Do 3pσ and 3dσ cross in NaLi¹³⁺?

An electron in ℝ³ has H = −½Δ − 11/r_A − 3/r_B in atomic units, with A and B fixed R apart. In ξ = (r_A+r_B)/R and η = (r_B−r_A)/R, the level 3pσ has axial angular momentum m = 0, one node in ξ and one node in η, and 3dσ has m = 0, no node in ξ and 2 nodes in η (the names are those of the united atom). Are their energies E(R) ever equal?

Bounds are rounded outwards (lower ones down, upper ones up). The column "apart by at least" and the percentage come from the printed bounds.

3pσ starts from charge 14's 3p as −98/9 − (4312/135)R². 2sσ and 3pσ never cross, so at large R they end at −121/8 (n = 2 on A) and −121/18 (n = 3 on A), 3pσ with parabolic numbers n₁ = 1, n₂ = 1. There it is about −121/18 − 3/R.
3dσ starts from charge 14's 3d as −98/9 − (616/135)R². 1sσ, 2pσ and 3dσ never cross, so at large R they end at −121/2 (n = 1 on A), −121/8 (n = 2 on A) and −121/18 (n = 3 on A), 3dσ with parabolic numbers n₁ = 0, n₂ = 2. There it is about −121/18 − 3/R − 27/(11R²).
These series put 3pσ lower at small R and 3dσ lower at large R.

With E = −2p²/R², 2r_Ar_B(H−E) is the sum of X = −∂(ξ²−1)∂ + p²(ξ²−1) − 14Rξ on ξ > 1 and Y = −∂(1−η²)∂ + p²(1−η²) − 8Rη on |η| < 1. 3pσ pairs X's second eigenvalue α with Y's second β, and 3dσ the lowest with the third. As α + β grows with p and vanishes at the level, a level is above a trial energy exactly when its α + β > 0 there. On Laguerre and Legendre series, X and Y are diagonal plus a sum of squares. Dropping the squares beyond a cut gives exact floors under α and β, and zeroing the coefficients beyond it gives ceilings.
At R = 0.25 and p = 0.595, 3pσ has α ≤ −2.57 and β ≤ 2.47, so α + β ≤ −0.1; 3dσ has α ≥ −6.20 and β ≥ 6.26, so α + β ≥ 0.06. So 3pσ < −2(0.595/0.25)² < 3dσ.
At R = 0.4 and p = 0.96, 3pσ has α ≥ −2.9 and β ≥ 3.0, so α + β ≥ 0.1; 3dσ has α ≤ −6.8 and β ≤ 6.7, so α + β ≤ −0.1. So 3dσ < −2(0.96/0.4)² < 3pσ.
Hence they cross between 0.25 and 0.4. At 0.4, cuts at N Laguerre and L Legendre terms give:
N | L | 3dσ | 3pσ | apart by at least | time
3 | 4 | [−12.76, −11.82] | [−11.31, −11.21] | 0.51 | 9 ms
3 | 6 | [−11.885, −11.882] | [−11.216, −11.215] | 0.666 | 10 ms

Bisecting [0.25, 0.4], with cuts that enclose each level to 1/30 of their difference before rounding:
R | 3pσ | 3dσ | lower | N, L (each the larger of the two levels')
0.3 | [−11.53, −11.51] | [−11.40, −11.39] | 3pσ | 3, 6
0.35 | [−11.39, −11.38] | [−11.62, −11.61] | 3dσ | 3, 6
0.32 | [−11.4735, −11.4733] | [−11.4785, −11.4784] | 3dσ | 4, 7
0.31 | [−11.500, −11.498] | [−11.437, −11.436] | 3pσ | 4, 6
0.315 | [−11.487, −11.486] | [−11.458, −11.456] | 3pσ | 4, 6
0.318 | [−11.4786, −11.4784] | [−11.4700, −11.4697] | 3pσ | 4, 7
0.319 | [−11.4760, −11.4759] | [−11.4742, −11.4741] | 3pσ | 5, 7
A crossing lies in [0.319, 0.32], a range of 0.31%. The product RE falls as R grows, by the virial theorem, so the energy there is between 0.32×(−11.474)/0.319 ≥ −11.510 and 0.319×(−11.475)/0.32 ≤ −11.439, using long cuts for 3pσ's floor at 0.32 and its ceiling at 0.319.

There, uncertified, 3pσ has kinetic energy 10.6, ⟨ξ⟩ = 2.53 and ⟨η⟩ = −0.23 in its eigenfunctions of X and Y, and 3dσ has 12.8, 3.08 and −0.12, so the slopes differ by 2.2/0.319 ≈ 6.9. Both have m = 0, yet the non-crossing rule fails, because α is a further conserved quantity: about −2.72 for 3pσ and −6.43 for 3dσ.

Since RE falls, on a stretch [x, y] the difference 3pσ − 3dσ is at least (y × 3pσ's floor at y − x × 3dσ's ceiling at x)/y:
on [0.63, 0.8], (0.63×13.3 − 0.8×9.9)/0.8 ≥ 0.573;
on [0.541, 0.63], (0.541×12.7 − 0.63×10.4)/0.63 ≥ 0.505;
on [0.485, 0.541], (0.485×12.4 − 0.541×10.7)/0.541 ≥ 0.416;
on [0.448, 0.485], (0.448×12.1 − 0.485×10.9)/0.485 ≥ 0.276;
on [0.421, 0.448], (0.421×12 − 0.448×11.1)/0.448 ≥ 0.176;
on [0.401, 0.421], (0.401×11.88 − 0.421×11.14)/0.421 ≥ 0.175;
on [0.4, 0.401], (0.4×11.88 − 0.401×11.22)/0.401 ≥ 0.630.
That excludes a crossing from 0.4 to 0.8.